Entropy of a four-state model with exclusions up to second neighbours on the square lattice

Each site of the infinite square lattice is in one of the states a, b, c, d. Nearest neighbours may not form the pairs bc, bd, cd or dd, and diagonal neighbours may not form the pairs ac or cc, in either order. All allowed configurations have weight 1. Bound κ = lim Z^(1/N), where Z sums these weights on a rectangle of N sites with free boundaries. The entropy per site is ln κ.

Bounds are rounded outwards (lower ones down, upper ones up). Gaps and percentages come from the printed numbers.

Let λₙ and μₙ be the growth factors of Z per row on an open strip and on a cylinder, with rows of n sites. Building Z column by column instead uses a matrix S that is symmetric, because the weights are mirror symmetric. Rayleigh's principle for S, with half of a strip as trial vector, gives κ^(n−m) ≥ λₙ/λₘ for odd m < n, and tr Sⁿ gives κⁿ ≤ μₙ for even n (Calkin–Wilf).

Each growth factor is the top eigenvalue of a transfer matrix T. Rows equivalent under spatial symmetry form one class, as do those joined by a slash, which continue alike. Entry (i, j) sums the weights of all rows of class j that can follow one of class i. Rows that are forbidden, or that nothing can follow, are left out.

Strip of 1, on a, b, c, d: T = [1 1 1 1; 1 1 0 0; 1 0 1 0; 1 0 0 0] has the characteristic factor x² − 3x + 1, so λ₁ = (3 + √5)/2 ≈ 2.6180.
Strip of 2, on aa, ab, ac, ad, bb: T = [1 2 0 2 1; 1 2 1 1 1; 0 1 0 1 0; 1 1 1 1 0; 1 2 0 0 1] has the characteristic factor x⁵ − 5x⁴ − x³ + 9x² − 2, so λ₂ ≈ 4.8243. Closing it changes nothing, so μ₂ = λ₂.
Strip of 3, on aaa, aab, aac/bac, aad, aba, abb, aca, ada, bab, bad, bbb, cac/cad, dad: T = [1 2 0 2 1 2 0 1 1 2 1 0 1; 1 2 0 1 1 2 0 1 1 1 1 0 0; 0 0 0 0 1 1 0 1 0 0 0 0 0; 1 1 0 1 1 1 0 1 0 0 0 0 0; 1 2 4 2 1 2 0 0 1 2 1 3 1; 1 2 2 1 1 2 0 0 1 1 1 0 0; 0 0 0 0 0 0 0 0 1 2 0 0 1; 1 2 4 2 0 0 0 0 1 2 0 3 1; 1 2 0 0 1 2 1 1 1 0 1 0 0; 1 1 0 0 1 1 1 1 0 0 0 0 0; 1 2 0 0 1 2 0 0 1 0 1 0 0; 0 0 0 0 1 0 0 1 0 0 0 0 0; 1 0 0 0 1 0 1 1 0 0 0 0 0] maps (49, 43, 13, 25, 53, 42, 10, 36, 39, 23, 34, 9, 15) to (492, 429, 131, 248, 535, 419, 100, 364, 391, 233, 345, 89, 148), so 148/15 ≤ λ₃ ≤ 345/34. Numerically, λ₃ ≈ 10.029.
Cylinder of 3, on aaa, aab, aac, aad, abb, bbb: T = [1 3 0 3 3 1; 1 3 0 2 3 1; 0 0 0 0 1 0; 1 2 0 2 1 0; 1 3 1 1 3 1; 1 3 0 0 3 1] has the characteristic factor x⁴ − 11x³ + 18x² + 5x − 8, so μ₃ ≈ 8.9337.
Cylinder of 4, on aaaa, aaab, aaac/abac, aaad, aabb, abab, abad, abbb, acac/acad, adad, bbbb: T = [1 4 0 4 4 2 4 4 0 2 1; 1 4 0 3 4 2 3 4 0 1 1; 0 0 0 0 0 1 2 1 0 1 0; 1 3 0 3 2 1 2 1 0 1 0; 1 4 0 2 4 2 2 4 0 0 1; 1 4 4 2 4 2 2 4 3 1 1; 1 3 4 2 2 1 2 1 3 1 0; 1 4 2 1 4 2 1 4 0 0 1; 0 0 0 0 0 1 2 0 0 1 0; 1 2 4 2 0 1 2 0 3 1 0; 1 4 0 0 4 2 0 4 0 0 1] maps (47, 43, 8, 25, 40, 43, 27, 38, 6, 18, 34) to (895, 825, 153, 484, 755, 823, 509, 719, 115, 348, 651), so 509/27 ≤ μ₄ ≤ 484/25. Numerically, μ₄ ≈ 19.052.

Each eigenvalue lies between a Rayleigh quotient and the largest ratio (Tv)ᵢ/vᵢ of a positive vector (Collatz–Wielandt), and what follows uses those enclosures unrounded, or the exact values. The table takes the best m, and gives the least gap so far in ln κ over the entropy, Δ ≈ 0.734 per site.
n | m | κ ≥ | κ ≤ | gap/Δ | time
2 | 1 | 1.8427 | 2.1965 | 24% | <0.01 s
3 | 1 | 1.9572 | – | 16% | <0.01 s
4 | 3 | 2.0782 | 2.0893 | 0.73% | <0.01 s
5 | 3 | 2.0808 | – | 0.56% | <0.01 s
6 | 5 | 2.08382 | 2.08460 | 0.051% | 0.03 s
7 | 5 | 2.08397 | – | 0.041% | 0.03 s
8 | 7 | 2.084151 | 2.084223 | 0.0047% | 1 s
9 | 7 | 2.084160 | – | 0.0041% | 0.9 s

Parity matters here: μ₃^(1/3) = 2.0750 is below κ. In ln κ, the row n = 4 lies 0.39% of Δ below the best lower bound and 0.33% above the best upper one, whereas the naive λ₄^(1/4) = 2.137 lies 3.4% above the upper.

Altogether 2.084160 ≤ κ ≤ 2.084223, so 0.734365 ≤ ln κ ≤ 0.734397. Averaging each interaction independently, like Pauling, gives κ ≈ 4 × (9/16)² × 169/256 = 0.83551, whose logarithm lies 125% of Δ below the lower bound.